The zero-point energy of springs on an infinite chain of corner-sharing squares

Each site has a position x and a momentum p = −i∂/∂x. H is the sum of h over all shifts of the site numbers by multiples of 3. Enclose the ground-state energy per cell, e₀, for
  (a) 2h = p₁² + p₂² + p₃² + 4x₁² + 4x₂² + 4x₃² + (x₁ − x₂)² + (x₁ − x₃)² + (x₂ − x₄)² + (x₃ − x₄)²
  (b) 2h = p₁² + p₂² + p₃² + 4x₁² + 4x₂² + 4x₃² + 2(x₁ − x₂)² + 2(x₁ − x₃)² + 3(x₂ − x₄)² + 3(x₃ − x₄)²
  (c) 2h = p₁² + p₂² + p₃² + 2x₁² + x₂² + x₃² + 2(x₁ − x₂)² + 2(x₁ − x₃)² + 4(x₂ − x₄)² + 4(x₃ − x₄)²

Bounds are rounded outwards (lower ones down, upper ones up), and the rounded matrix W has its diagonal lowered where the proof needs it. Percentages come from the rounded numbers as printed.

(a) The potential is xᵀKx/2, with K = {K₁₁ = 8, K₁₂ = −1, K₁₃ = −1, K₂₂ = 6, K₂₄ = −1, K₃₃ = 6, K₃₄ = −1}, symmetric and periodic, with traces taken per cell. Dropping the springs gives e₀ ≥ 3, and a product of Gaussians gives e₀ ≤ ½Σ√Kᵢᵢ = √2 + √6 ≤ 3.8638. The exact answer is ½ tr √K, so let W be a rounded, symmetric √K. With A = ∇ + Wx and R = K − W², 2H = A†·A + ΣWᵢᵢ + xᵀRx. If R is diagonally dominant then R ⪰ 0, and ½ tr W is a lower bound. The energy of the state exp(−xᵀWx/2) exceeds that by ¼ tr(RW⁻¹), which is at most (tr R)/(4w) if W ⪰ w > 0.

Take W = {W₁₁ = 2.7, W₁₂ = −0.2, W₁₃ = −0.2, W₂₂ = 2.3, W₂₄ = −0.2, W₃₃ = 2.3, W₃₄ = −0.2}.
Then R = {R₁₁ = 0.55, R₁₄ = −0.08, R₂₂ = 0.63, R₂₃ = −0.08, R₂₅ = −0.04, R₂₆ = −0.04, R₃₃ = 0.63, R₃₅ = −0.04, R₃₆ = −0.04}, whose diagonal dominates by 0.39, 0.39, 0.39. So e₀ ≥ 3.65. Gershgorin's discs give w = 1.9, and e₀ ≤ 3.65 + 1.81/(4·1.9) = 591/152 ≤ 3.8882, which does not improve on the earlier upper bound.

Take W = {W₁₁ = 2.7, W₁₂ = −0.2, W₁₃ = −0.2, W₂₂ = 2.35, W₂₄ = −0.2, W₃₃ = 2.35, W₃₄ = −0.2}.
Then R = {R₁₁ = 0.55, R₁₂ = 0.01, R₁₃ = 0.01, R₁₄ = −0.08, R₂₂ = 0.3975, R₂₃ = −0.08, R₂₄ = 0.01, R₂₅ = −0.04, R₂₆ = −0.04, R₃₃ = 0.3975, R₃₄ = 0.01, R₃₅ = −0.04, R₃₆ = −0.04}, whose diagonal dominates by 0.35, 0.1375, 0.1375. So e₀ ≥ 3.7. Gershgorin's discs give w = 1.9, and e₀ ≤ 3.7 + 1.345/(4·1.9) = 5893/1520 ≤ 3.8770, which does not improve on the earlier upper bound.

Hence 3.7 ≤ e₀ ≤ 3.8638, a gap of 19% of the upper bound on what the springs add (3.8638 − 3 = 0.8638). Numerically (uncertified) e₀ ≈ 3.8352, so the lower bound has 83% of the slack.

(b) Now K = {K₁₁ = 14, K₁₂ = −2, K₁₃ = −2, K₂₂ = 9, K₂₄ = −3, K₃₃ = 9, K₃₄ = −3}. Without springs, e₀ ≥ 3, and a product of Gaussians gives e₀ ≤ ½Σ√Kᵢᵢ = 3 + √14/2 ≤ 4.8709.

Keeping only the diagonal and the bonds, take W = {W₁₁ = 3.4, W₁₂ = −0.3, W₁₃ = −0.3, W₂₂ = 2.7, W₂₄ = −0.5, W₃₃ = 2.7, W₃₄ = −0.5}.
Then R = {R₁₁ = 1.76, R₁₂ = −0.17, R₁₃ = −0.17, R₁₄ = −0.3, R₂₂ = 1.37, R₂₃ = −0.34, R₂₄ = 0.05, R₂₅ = −0.15, R₂₆ = −0.15, R₃₃ = 1.37, R₃₄ = 0.05, R₃₅ = −0.15, R₃₆ = −0.15}, whose diagonal dominates by 0.72, 0.21, 0.21. So e₀ ≥ 4.4. Gershgorin's discs give w = 1.8, and e₀ ≤ 4.4 + 4.5/(4·1.8) = 5.025, which does not improve on the earlier upper bound.

Take W = {W₁₁ = 3.6, W₁₂ = −0.32, W₁₃ = −0.32, W₁₄ = −0.04, W₂₂ = 2.88, W₂₃ = −0.06, W₂₄ = −0.46, W₂₅ = −0.02, W₂₆ = −0.02, W₃₃ = 2.88, W₃₄ = −0.46, W₃₅ = −0.02, W₃₆ = −0.02}.
Then R = {R₁₁ = 0.4088, R₁₂ = 0.0176, R₁₃ = 0.0176, R₁₄ = −0.0064, R₁₅ = −0.0256, R₁₆ = −0.0256, R₁₇ = −0.0016, R₂₂ = 0.3864, R₂₃ = 0.03, R₂₄ = −0.0724, R₂₅ = −0.0344, R₂₆ = −0.0344, R₂₇ = −0.0368, R₂₈ = −0.0008, R₂₉ = −0.0008, R₃₃ = 0.3864, R₃₄ = −0.0724, R₃₅ = −0.0344, R₃₆ = −0.0344, R₃₇ = −0.0368, R₃₈ = −0.0008, R₃₉ = −0.0008}, whose diagonal dominates by 0.088, 0.0632, 0.0632. So e₀ ≥ 4.68. Gershgorin's discs give w = 1.96, and e₀ ≤ 4.68 + 1.1816/(4·1.96) = 6763/1400 ≤ 4.8308.

Hence 4.68 ≤ e₀ ≤ 4.8308, a gap of 8.2% of the upper bound on what the springs add (4.8308 − 3 = 1.8308). Numerically e₀ ≈ 4.7753, so the lower bound has 63% of the slack.

(c) Now K = {K₁₁ = 14, K₁₂ = −2, K₁₃ = −2, K₂₂ = 7, K₂₄ = −4, K₃₃ = 7, K₃₄ = −4}. Without springs, e₀ ≥ 1 + √2/2 ≥ 1.7071, and a product of Gaussians gives e₀ ≤ ½Σ√Kᵢᵢ = √7 + √14/2 ≤ 4.5166.

Keeping only the diagonal and the bonds, take W = {W₁₁ = 3.2, W₁₂ = −0.4, W₁₃ = −0.4, W₂₂ = 2, W₂₄ = −0.7, W₃₃ = 2, W₃₄ = −0.7}.
Then R = {R₁₁ = 2.46, R₁₂ = 0.08, R₁₃ = 0.08, R₁₄ = −0.56, R₂₂ = 2.35, R₂₃ = −0.65, R₂₄ = −0.36, R₂₅ = −0.28, R₂₆ = −0.28, R₃₃ = 2.35, R₃₄ = −0.36, R₃₅ = −0.28, R₃₆ = −0.28}, whose diagonal dominates by 0.46, 0.14, 0.14. So e₀ ≥ 3.6. Gershgorin's discs give w = 0.9, and e₀ ≤ 3.6 + 7.16/(4·0.9) = 503/90 ≤ 5.5889, which does not improve on the earlier upper bound.

Take W = {W₁₁ = 3.45, W₁₂ = −0.35, W₁₃ = −0.35, W₁₄ = −0.05, W₂₂ = 2.4, W₂₃ = −0.1, W₂₄ = −0.7, W₂₅ = −0.05, W₂₆ = −0.05, W₃₃ = 2.4, W₃₄ = −0.7, W₃₅ = −0.05, W₃₆ = −0.05}.
Then R = {R₁₁ = 0.8675, R₁₂ = −0.0925, R₁₃ = −0.0925, R₁₄ = −0.145, R₁₅ = −0.0525, R₁₆ = −0.0525, R₁₇ = −0.0025, R₂₂ = 0.6075, R₂₃ = −0.1425, R₂₄ = −0.0275, R₂₅ = −0.015, R₂₆ = −0.015, R₂₇ = −0.105, R₂₈ = −0.005, R₂₉ = −0.005, R₃₃ = 0.6075, R₃₄ = −0.0275, R₃₅ = −0.015, R₃₆ = −0.015, R₃₇ = −0.105, R₃₈ = −0.005, R₃₉ = −0.005}, whose diagonal dominates by 0.0175, 0.1075, 0.1075. So e₀ ≥ 4.125. Gershgorin's discs give w = 1.05, and e₀ ≤ 4.125 + 2.0825/(4·1.05) = 1109/240 ≤ 4.6209, which does not improve on the earlier upper bound.

Hence 4.125 ≤ e₀ ≤ 4.5166, a gap of 14% of the upper bound on what the springs add (4.5166 − 1.7071 = 2.8095). Numerically e₀ ≈ 4.3167, so the upper bound has 51% of the slack.